Si–H stretches of 1,1,2-trifluorodisilane with 2 quanta

In 1,1,2-trifluorodisilane (SMILES F[SiH2][SiH](F)F), with the dihedral H–Si–Si–F near 55°, take 2 Si–H bonds that share their Si atom, namely those of the SiH₂ group, and no other motion. With Δrᵢ a bond's extension and Morse parameters a = 1.47 Å⁻¹, let xᵢ = aᵢΔrᵢ ∈ ℝ, pᵢ = −i∂/∂xᵢ and yᵢ = 1 − exp(−xᵢ). Masses, angles and B3LYP/def2-SVP force constants, rounded, give in cm⁻¹

H = 37.4(p₁² + p₂²) − 0.89p₁p₂ + 33700y₁² + 33600y₂² + 500y₁y₂.

With eigenvalues E₀ ≤ E₁ ≤ … counted by multiplicity, enclose the cluster E₃ to E₅, in which the bonds share 2 quanta. All claims are about this model, not about experiment.

Bounds, including derived ones and the highest Ritz value, are rounded outwards (lower ones down, upper ones up), and the fraction paid for each cross term is rounded up. Percentages come from the printed numbers.

Uncoupled, the Morse levels are 2245.333(v + ½) − 37.4(v + ½)² for bond 1 and 2241.999(v + ½) − 37.4(v + ½)² for bond 2. In products of those states the cluster's diagonal energies are 6491.9 for |20⟩; 6563.9 for |11⟩; 6485.3 for |02⟩. Moving one quantum gives elements such as ⟨20|H|11⟩ = −6.6; for harmonic bonds 1 and 2 with a single quantum it would be −0.445·30.00 + 250/30.00 = −5.0, where 30.00 is the geometric mean of √(33700/37.4) and √(33600/37.4). The eigenvalues of this block are the usual local-mode estimate, and are not bounds.

To count levels, pay for each cross term out of its two squares (2|ab| ≤ a² + b²). That leaves 0.988 of the pᵢ² terms and 0.992 of the yᵢ² terms, so H is at least a sum of Morse oscillators with levels 2222.875(v + ½) − 36.9512(v + ½)² for bond 1 and 2219.575(v + ½) − 36.9512(v + ½)² for bond 2. It gives E₃ ≥ 6420.1, which is 64.2 too low. But it has just 6 states with at most 2 quanta, and the lowest of the others, |03⟩, proves E₆ ≥ 8418.

That is 1853 above the highest Ritz value in those 6 products, 6565.18, so Temple's inequality, with that Ritz vector's variance, gives E₅ ≥ 6564.24. For the other levels it would divide by spacings inside the cluster. Lehmann's method needs only the outer gap: if (H − λ)(H − 8418) is negative on a j-dimensional space, then E_(6−j) > λ. The table gives the distance between Lehmann's and Ritz's bounds before rounding (but with their floating-point margins), for three levels and for the widest in the cluster, which is also given relative to the cluster's spread of 80.4.

quanta in the basis | functions | E₀ | E₃ | E₅ | widest | widest/spread | time
≤ 2 | 6 | 0.0049 | 0.68 | 0.93 | 0.93 | 1.2% | 30 ms
≤ 4 | 15 | 2.1×10⁻⁵ | 0.074 | 0.083 | 0.083 | 0.10% | 20 ms
≤ 6 | 28 | 2.0×10⁻⁷ | 0.00068 | 0.00066 | 0.00068 | 0.00085% | 30 ms
≤ 8 | 45 | 2.0×10⁻⁸ | 1.1×10⁻⁵ | 8.9×10⁻⁶ | 1.1×10⁻⁵ | 1.4×10⁻⁵% | 30 ms

The best enclosures are 2225.00147 ≤ E₀ ≤ 2225.00148 and the following. The last column is the Ritz state's weight on products with all quanta in one bond, uncertified.

level | enclosure | block's eigenvalue | which is | weight
E₃ | [6484.33584, 6484.33586] | 6484.644 | too high | 0.99
E₄ | [6491.10963, 6491.10965] | 6491.417 | too high | 0.99
E₅ | [6564.76962, 6564.76964] | 6565.073 | too high | 0.01

The same calculation encloses the lower clusters. The lowest 2 levels of a cluster span [10.096, 10.097] with 1 quantum and [6.7737, 6.7739] with 2. So for these Si–H bonds the span provably shrinks from 1 to 2 quanta.

Gaps and ratios use the printed bounds unless stated. Intermediate decimals and uncertified values are each rounded from full precision.